Sharing out the kinetic energy in LiH₂⁴⁺ as an evenly spaced chain

Nuclei 1–3, of charges 1, 3, 1, are fixed on the z axis at 0, 1.2 and 2.4. An electron in ℝ³, at distances r₁, r₂, r₃ from them, has H = −½Δ − 1/r₁ − 3/r₂ − 1/r₃ in atomic units. How well do fragments of fewer than 3 nuclei bound its ground energy E from below?

Bounds are rounded outwards (lower ones down, upper ones up). Gaps, and the percentages of them closed, come from the printed bounds.

The point group D∞h makes the sites within {1,3} equivalent. The distances are
site | to 1 | to 2 | to 3
1 | 0 | 1.2 | 2.4
2 | 1.2 | 0 | 1.2

If H is an average of Hamiltonians with charges on fewer sites, E is at least the average of their ground energies, since H's ground state is a trial state for each of these fragments. If each fragment's weight is shared among its images under D∞h, it's enough to match the total charges 2 on {1,3} and 3 on {2}. Single atoms do best with charge 5 each and the weights 2/5 and 3/5, which gives E ≥ −12.5. For more sites, a search with linear programs picks weights, and charges in steps of 0.5. Pairs are certified in spheroidal coordinates.

With nearest-neighbour pairs:
−½Δ − 2/r₁ − 3/r₂ (sites 1.2 apart) ≥ −6.257, weight 1
Its images average to H, so E ≥ −6.257.

With all pairs allowed, the search finds nothing better than −6.257.

All 3 nuclei together, with 20 Sturmian shells each, give −6.1747 ≤ E ≤ −6.1659 in 0.4 s. Gaps are measured from −6.1659.
fragments | site sets tried | lower | gap/(−E) | previous gap closed | added time
atoms | 2 | −12.5 | 103% | – | –
nearest-neighbour pairs | 1 | −6.257 | 1.5% | 99% | 0.2 s
all pairs | 2 | −6.257 | 1.5% | 0% | 70 ms

By weight, the chosen pairs are 1.20 apart, against 1.60 over all 3 pairs. Searching again without one pair and its equivalents takes −6.257 to −8.420 for {1,2}. The pair bound lets each fragment choose its own state, with these uncertified moments:
state | ⟨−½Δ⟩ | ⟨1/r⟩ at 1,3 | ⟨1/r⟩ at 2
{1,2}, charges 2, 3 | 4.29 | 0.973 | 2.87
all 3 | 4.5 | 0.842 | 3.00

The nuclei repel by at least 5.416, so the −6.257 from nearest-neighbour pairs, unlike the atoms' bound, puts this geometry above −4.5, the energy of Li²⁺ and 2 distant bare nuclei.